What does it cost to align the spins of Bk⁴¹⁺?

The berkelium ion Bk⁴¹⁺ has 56 electrons and a fixed nucleus, with H = Σᵢ(−½∇ᵢ² − 97/rᵢ) + W (continuum, nonrelativistic, atomic units), where W sums 1/rᵢⱼ over 1540 pairs. Bound the lowest energy E(S) at total spin S = 0, 4, 8, 13, 17, 21, 23, 27 and 28, and compare it with the ground state's, E₀.

Bounds, including those on the percentage cost of full polarization, are rounded outwards (lower ones down, upper ones up). Gaps and percentages come from the printed numbers.

The Hartree–Fock determinant [Kr] 4d¹⁰ 4f¹⁰ ⁵I gives E₀ ≤ −28173. A multiplet of spin S or more has a component with 28 + S electrons up and 28 − S down, which fill levels separately. Without W, shell n holds n² of each at −4704.5/n²:

S | up, by shell | down, by shell | Σ 1/(2n²) | E(S) ≥
0 | 1 + 4 + 9 + 14 | 1 + 4 + 9 + 14 | 31/8 | −36460
4 | 1 + 4 + 9 + 16 + 2 | 1 + 4 + 9 + 10 | 1541/400 | −36249
8 | 1 + 4 + 9 + 16 + 6 | 1 + 4 + 9 + 6 | 1523/400 | −35825
13 | 1 + 4 + 9 + 16 + 11 | 1 + 4 + 9 + 1 | 3001/800 | −35296
17 | 1 + 4 + 9 + 16 + 15 | 1 + 4 + 6 | 109/30 | −34187
21 | 1 + 4 + 9 + 16 + 19 | 1 + 4 + 2 | 1571/450 | −32848
23 | 1 + 4 + 9 + 16 + 21 | 1 + 4 | 171/50 | −32179
27 | 1 + 4 + 9 + 16 + 25 | 1 | 3 | −28227
28 | 1 + 4 + 9 + 16 + 25 + 1 | 0 | 181/72 | −23654

This already excludes S = 28 for the ground state. Smearing the 56 electrons to Gaussians of width s lowers their repulsion, and their difference from a screening charge (charges q shaped like exp(−r²/a²)) has a positive Coulomb energy. Dropping that square gives Onsager's inequality W ≥ Σᵢu(rᵢ) − D, with u(r) = maxₛ[Σq erf(r/√(a² + s²))/r − 1/(√(2π)s)] and D = ΣΣqq′/√(π(a² + a′²)). That leaves independent electrons, whose lowest levels we add up. In −½∇² − 97/r + u with no condition on the spin, (q, a) = (1.7, 0.015), (5.4, 0.042), (14.8, 0.1), (33.9, 0.26) gives D ≤ 7401.78 and, per electron, the lower bounds 1s² −4212.10, 2s² −792.37, 2p⁶ −771.98, 3s² −247.29, 3p⁶ −236.88, 3d¹⁰ −216.95, 4s² −102.96, 4p⁶ −97.95, 4d¹⁰ −88.52, 4f¹⁰ −75.66, so E₀ ≥ −21161.60 − 7401.78 ≥ −28564.

Refitting the screening for each S, and taking a determinant of that spin, brackets each excitation energy:

S | determinant | E(S) ≤ | E(S) ≥ | E(S) − E₀
0 | [Kr] 4d¹⁰ 4f¹⁰ | −28172 | −28564 | 0 to 392
4 | [Kr] 4d¹⁰ 4f⁸ 5s 5p | −28134 | −28521 | 0 to 430
8 | [Kr] 4d⁷ 4f⁷ 5s 5p³ 5d² | −27999 | −28376 | 0 to 565
13 | [Ar] 3d¹⁰ 4s² 4p³ 4d⁵ 4f⁷ 5s 5p³ 5d⁵ 5f² | −27758 | −28119 | 54 to 806
17 | [Ar] 3d⁷ 4s 4p³ 4d⁵ 4f⁷ 5s 5p³ 5d⁵ 5f⁶ | −27153 | −27488 | 685 to 1411
21 | [Ne] 3s² 3p⁴ 3d⁵ 4s 4p³ 4d⁵ 4f⁷ 5s 5p³ 5d⁵ 5f⁷ 5g³ | −26336 | −26640 | 1533 to 2228
23 | [Ne] 3s 3p³ 3d⁵ 4s 4p³ 4d⁵ 4f⁷ 5s 5p³ 5d⁵ 5f⁷ 5g⁵ | −25885 | −26172 | 2001 to 2679
27 | 1s² 2s 2p³ 3s 3p³ 3d⁵ 4s 4p³ 4d⁵ 4f⁷ 5s 5p³ 5d⁵ 5f⁷ 5g⁹ | −22709 | −22931 | 5242 to 5855
28 | 1s 2s 2p³ 3s 3p³ 3d⁵ 4s 4p³ 4d⁵ 4f⁷ 5s 5p³ 5d⁵ 5f⁷ 5g⁹ 6s | −18422 | −18607 | 9566 to 10142

Here are the certificates for four of these rows. For S = 8, (q, a) = (2.1, 0.016), (7.6, 0.05), (20.1, 0.13), (25.8, 0.33) and D ≤ 7057.31 (the unrounded sum of self-energies near 110, 461, 1240, 805 and cross terms near 343, 364, 185, 1238, 663, 1650). For S = 13, (q, a) = (2.2, 0.017), (8.9, 0.054), (23.4, 0.15), (21.2, 0.41) and D ≤ 6766.73 (the unrounded sum of self-energies near 114, 585, 1456, 437 and cross terms near 390, 385, 128, 1474, 515, 1282). For S = 23, (q, a) = (2.2, 0.017), (8.2, 0.053), (15.2, 0.15), (30.3, 0.41) and D ≤ 5679.06 (the unrounded sum of self-energies near 114, 506, 614, 893 and cross terms near 366, 250, 183, 884, 678, 1190). For S = 28, (q, a) = (1.8, 0.024), (5.9, 0.069), (15.3, 0.17), (32.8, 0.41) and D ≤ 4714.74 (the unrounded sum of self-energies near 53.9, 201, 549, 1047 and cross terms near 164, 181, 162, 555, 525, 1276). Lower bounds on the filled levels:

subshell | S = 8 | S = 13 | S = 23 | S = 28
1s | 1↑ 1↓ −4217.78 | 1↑ 1↓ −4228.83 | 1↑ 1↓ −4276.06 | 1↑ −4382.81
2s | 1↑ 1↓ −799.93 | 1↑ 1↓ −807.74 | 1↑ 1↓ −848.55 | 1↑ −902.63
2p | 3↑ 3↓ −779.40 | 3↑ 3↓ −787.48 | 3↑ 3↓ −829.98 | 3↑ −892.31
3s | 1↑ 1↓ −254.64 | 1↑ 1↓ −260.53 | 1↑ −285.87 | 1↑ −307.38
3p | 3↑ 3↓ −244.28 | 3↑ 3↓ −250.34 | 3↑ −277.08 | 3↑ −301.10
3d | 5↑ 5↓ −224.58 | 5↑ 5↓ −230.96 | 5↑ −261.16 | 5↑ −288.74
4s | 1↑ 1↓ −107.87 | 1↑ 1↓ −111.69 | 1↑ −122.30 | 1↑ −130.11
4p | 3↑ 3↓ −102.93 | 3↑ −106.81 | 3↑ −117.89 | 3↑ −126.44
4d | 5↑ 2↓ −93.71 | 5↑ −97.71 | 5↑ −109.92 | 5↑ −119.26
4f | 7↑ −81.41 | 7↑ −85.66 | 7↑ −99.74 | 7↑ −109.00
5s | 1↑ −57.86 | 1↑ −59.46 | 1↑ −63.14 | 1↑ −66.07
5p | 3↑ −55.47 | 3↑ −57.07 | 3↑ −60.87 | 3↑ −64.02
5d | 2↑ −51.12 | 5↑ −52.72 | 5↑ −56.76 | 5↑ −60.05
5f | empty | 2↑ −47.24 | 7↑ −51.48 | 7↑ −54.45
5g | empty | empty | 5↑ −45.43 | 9↑ −47.47
6s | empty | empty | empty | 1↑ −39.90

So E(8) ≥ −21318.25 − 7057.31 ≥ −28376, E(13) ≥ −21351.45 − 6766.73 ≥ −28119, E(23) ≥ −20492.82 − 5679.06 ≥ −26172 and E(28) ≥ −13892.14 − 4714.74 ≥ −18607. As −28119 > −28173, every ground state of Bk⁴¹⁺ has S ≤ 12. S = 8 is not excluded: its determinant is 174 above the best one, but its gap is 377. Between neighbouring rows the bounds prove E(13) < E(17), E(17) < E(21), E(21) < E(23), E(23) < E(27) and E(27) < E(28).

Each gap, split by evaluating the steps in the determinant, against its exchange energy X (uncertified):

S | gap | smearing loss | dropped square | the rest | X | gap/X
0 | 392 | 172 | 217 | 3 | 410 | 0.96
4 | 387 | 169 | 215 | 3 | 407 | 0.95
8 | 377 | 164 | 210 | 3 | 401 | 0.94
13 | 361 | 156 | 201 | 4 | 399 | 0.90
17 | 335 | 145 | 188 | 2 | 388 | 0.86
21 | 304 | 129 | 173 | 2 | 378 | 0.80
23 | 287 | 121 | 164 | 2 | 378 | 0.76
27 | 222 | 90 | 130 | 2 | 351 | 0.63
28 | 185 | 68 | 115 | 2 | 326 | 0.57

From S = 0 to 28 the antiparallel pairs, which no Fermi hole keeps apart, go from 784 to 0, and the smearing loss from 42% to 21% of X. Full polarization costs between 33.9% and 35.6% of the total binding energy.